Thermal correlation of the spin-½ Heisenberg antiferromagnet on the edge-decorated diamond lattice at T = 6

The infinite edge-decorated diamond lattice has sites A to F in each cell (x,y,z). The bonds are A–B, A–F(0,0,−1), B–C, B–D, B–E(−1,0,0), C–F(0,−1,0), D–F, E–F and their translates, where a bare letter means cell 0. Each site has Pauli matrices σ = (X, Y, Z), and H is the sum of σᵢ·σⱼ over bonds. Bound ⟨Z₁Z₂⟩, where spin 1 is on A and spin 2 is on B, in any equilibrium state at temperature T = 6 that has all of H's symmetries.

Bounds are rounded outwards (lower ones down, upper ones up), unless marked "about". Gaps come from the printed numbers.

In equilibrium no local operator a can lower the free energy, which gives the energy–entropy balance ⟨a†[H,a]⟩/T ≥ ⟨a†a⟩ ln(⟨a†a⟩/⟨aa†⟩). The right side is convex, and so at least its tangent (1 + t)⟨a†a⟩ − c⟨aa†⟩ whenever c ≥ eᵗ.

Number the nearby sites 3 = F(0,0,−1), 4 = C, 5 = D, 6 = E(−1,0,0). Then [H, Z₁] = −2iY₁X₂ + 2iX₁Y₂ − 2iY₁X₃ + 2iX₁Y₃, and so on. Symmetry, with complex conjugation, reduces the averages needed below to m₁ = ⟨Z₁Z₂⟩, m₂ = ⟨Z₁Z₄⟩ and m₃ = ⟨Z₂Z₃⟩. Each inequality is scaled to whole numbers.

For a lower bound:
a = X₂ − X₁ − iY₁Z₂ + iZ₁Y₂ has ⟨a†a⟩ = 4 − 12m₁, ⟨aa†⟩ = 4 + 4m₁ and ⟨a†[H,a]⟩ = 16 − 96m₁ + 36m₂ + 12m₃, and with t = 3/2, c = 9/2 gives 16 + 48m₁ + 9m₂ + 3m₃ ≥ 0.
The positive operator (1 − X₁X₄)(1 − Y₁Y₄) gives 1 − 3m₂ ≥ 0.
The positive operator (1 − X₂X₃)(1 − Y₂Y₃) gives 1 − 3m₃ ≥ 0.
Added with weights 1, 3, 1, these make 20 + 48m₁ ≥ 0. So m₁ ≥ −5/12, about −0.417.

For an upper bound:
a = X₁X₂ + Y₁Y₂ + Z₁Z₂ has ⟨a†a⟩ = 3 − 6m₁, ⟨aa†⟩ = 3 − 6m₁ and ⟨a†[H,a]⟩ = −48m₁ + 36m₂ + 12m₃, and with t = 0, c = 1 gives −4m₁ + 3m₂ + m₃ ≥ 0.
a = X₂ − X₁ + iY₁Z₂ − iZ₁Y₂ has ⟨a†a⟩ = 4 + 4m₁, ⟨aa†⟩ = 4 − 12m₁ and ⟨a†[H,a]⟩ = −16 − 64m₁ − 12m₂ − 4m₃, and with t = −1/4, c = 11/14 gives −53 − 485m₁ − 42m₂ − 14m₃ ≥ 0.
Added with weights 13, 1, these make −53 − 537m₁ − 3m₂ − m₃ ≥ 0. As no m exceeds 1 in size, m₁ ≤ −49/537, about −0.091.

Imposing this for every a on k connected sites, at 12 equally spaced t up to ±1.375, with stationarity and positive density matrices on k + 1 sites, is a semidefinite program. Gaps are relative to the size of a 14-site cluster's uncertified −0.18.
k | shapes of k sites | unknown averages | m₁ ≥ | m₁ ≤ | gap | time
1 | 2 | 1 | −1.000 | 0.003 | 557% | 0.1 s
2 | 1 | 3 | −0.393 | −0.100 | 163% | 0.1 s
3 | 2 | 10 | −0.283 | −0.120 | 91% | 0.8 s
4 | 2 | 45 | −0.238 | −0.135 | 57% | 14 s

At k = 4, the range is [−0.494, 0.334] without the balance inequalities, [−0.491, −0.135] with only the negative t, [−0.238, −0.101] with only the positive t, and [−0.245, −0.133] with four t up to ±1.125. Leaving out stationarity changes neither end by as much as 0.001. At other temperatures, with the t spaced to suit, it is [−0.047, −0.040] at T = 24, [−0.102, −0.077] at T = 12, [−0.456, −0.199] at T = 3 and [−0.492, −0.242] at T = 3/2.